Casimir bounds for V₈ as a pair of butterflies linked at the bodies

All 8 sites are V⁴⁺ (s = 1/2). H = Σ J Sᵢ·Sⱼ over 12 bonds (model values, cm⁻¹):
J = 200 on 1–2, 5–6
J = 120 on 1–5, 2–6
J = 20 on 1–3, 1–4, 2–3, 2–4, 5–7, 5–8, 6–7, 6–8
Bound E₀, the lowest of its 256 energies, by splitting H into solvable pieces.

Bounds are rounded outwards (lower ones down, upper ones up). Gaps, the slack and its shares come from the printed numbers.

If H is a sum of pieces, E₀ is at least the sum of their lowest eigenvalues. S(A) sums the spins on the sites A, so S(A)² = Σ s(s+1) + 2Σ Sᵢ·Sⱼ. Two such spins of sizes a and b, coupled to c (written a ⊗ b → c), have S(A)·S(B) = [c(c+1) − a(a+1) − b(b+1)]/2. Images are under the 16 symmetries generated by (7 8), (3 4), (1 2)(5 6) and (1 5)(2 6)(3 7)(4 8).

Minimizing each bond, E₀ ≥ −2×200×(1/2)×(1/2 + 1) − 8×20×(1/2)×(1/2 + 1) − 2×120×(1/2)×(1/2 + 1) = −600. That would need S₁·S(2,3,4,5) = −4×0.75 = −3, below its minimum −1.5.

A star is a site with some of its neighbours. A linear program shares the couplings among stars:
  20 S₁·S(2,3) ≥ −20×(1/2)×(1 + 1) = −20 [8 images]
  60 S₁·S(2,5) ≥ −60×(1/2)×(1 + 1) = −60; likewise S₂·S(1,6), S₅·S(1,6) and S₆·S(2,5)
Pairs in several pieces get their full J: 2×60 + 4×20 = 200 on 1–2; 2×60 = 120 on 1–5 (and pairs equivalent by symmetry). So E₀ ≥ −8×20 − 4×60 = −400. No weights do better: ⟨Sᵢ·Sⱼ⟩ = −0.75 on 1–2, 5–6; −0.25 on 1–3, 1–4, 1–5, 2–3, 2–4, 2–6, 5–7, 5–8, 6–7, 6–8 obeys all such inequalities at this energy. But it makes S(1,2,3)² = 2.25 + 2×(−0.75 − 2×0.25) = −0.25, below its minimum 0.75.

Adding triangles:
  60 S₁·S(2,5) ≥ −60×(1/2)×(1 + 1) = −60; likewise S₂·S(1,6), S₅·S(1,6) and S₆·S(2,5)
  10 S(1,2,3)² ≥ 10×(1/2)×(3/2) = 7.5; likewise S(1,2,4)², S(5,6,7)² and S(5,6,8)²
  40 S₁·S₂ ≥ −40×(1/2)×(1/2 + 1) = −30; likewise S₅·S₆
Pairs in several pieces get their full J: 2×60 + 40 + 2×20 = 200 on 1–2; 2×60 = 120 on 1–5 (and pairs equivalent by symmetry). Subtract the squares' s(s+1) terms, 120×0.75 = 90. So E₀ ≥ −4×60 + 4×7.5 − 2×30 − 90 = −360. Bicliques such as S(1,2)·S(3,4) gain nothing.

Any state's mean energy bounds E₀ from above. A collinear state with 2, 5 down frustrates 1–3, 1–4, 6–7, 6–8 and gives −2×50 − 2×30 − 4×5 + 4×5 = −160. In a coupled state Sᵢ acts as gᵢS(A) (projection theorem), with g = 1 at first. Joining A to B adds the energy K times the product S(A)·S(B), where K = Σ J gᵢgⱼ over the bonds between them:
  Align S(1,6) to 1: g = 1/2.
  Align S(2,5) to 1: g = 1/2.
  S₃ with S₈, 1/2 ⊗ 1/2 → 0: product (0 − 0.75 − 0.75)/2 = −0.75, K = 0, energy 0.
  S(1,6) with S(2,5), 1 ⊗ 1 → 0: product (0 − 2 − 2)/2 = −2, K = 2×200×(1/2)×(1/2) + 2×120×(1/2)×(1/2) = 160, energy −320.
  S₄ with S₇, 1/2 ⊗ 1/2 → 0: product (0 − 0.75 − 0.75)/2 = −0.75, K = 0, energy 0.
So E₀ ≤ −320, with S = 0.

method | certified E₀ | relative gap to −334.960
12 bonds | ≥ −600.00 | 79%
+ 48 stars | ≥ −400.00 | 19%
+ 4 triangles | ≥ −360.00 | 7.5%
+ 3 bicliques | ≥ −360.00 | 7.5%
+ mixtures of S(A)², S(B)², S(A)·S(B) (<0.1 s) | ≥ −360.00 | 7.5%
SDP, ⟨O†O⟩ ≥ 0 for O linear in the spins (7 moments, <0.1 s) | ≥ −486.01 | 45%
SDP, O quadratic (38 moments, <0.1 s) | ≥ −334.978 | 0.0054%
collinear | ≤ −160.00 | 52%
coupled | ≤ −320.00 | 4.5%
diagonalization (blocks ≤ 28, <0.1 s) | −334.961 to −334.960 | 0

Uncertified ⟨Sᵢ·Sⱼ⟩, averaged over images, in the ground state (coupled state in brackets): −0.647 (−0.500) on 1–2, −0.008 (0.000) on 1–3, −0.312 (−0.500) on 1–5. The last split's slack, −334.96 + 360 = 25.04, divides among its pieces by how far their means in that state (from unrounded correlations) exceed their minima:
piece | mean | minimum | share with images
60 S₁·S(2,5) | −57.55 | −60 | 39%
40 S₁·S₂ | −25.87 | −30 | 33%
10 S(1,2,3)² | 9.25 | 7.5 | 28%

Diagonalization finds S = 0 for the ground state. It puts other total spins, led by 1, above −334.804, so at least 0.156 cm⁻¹ higher.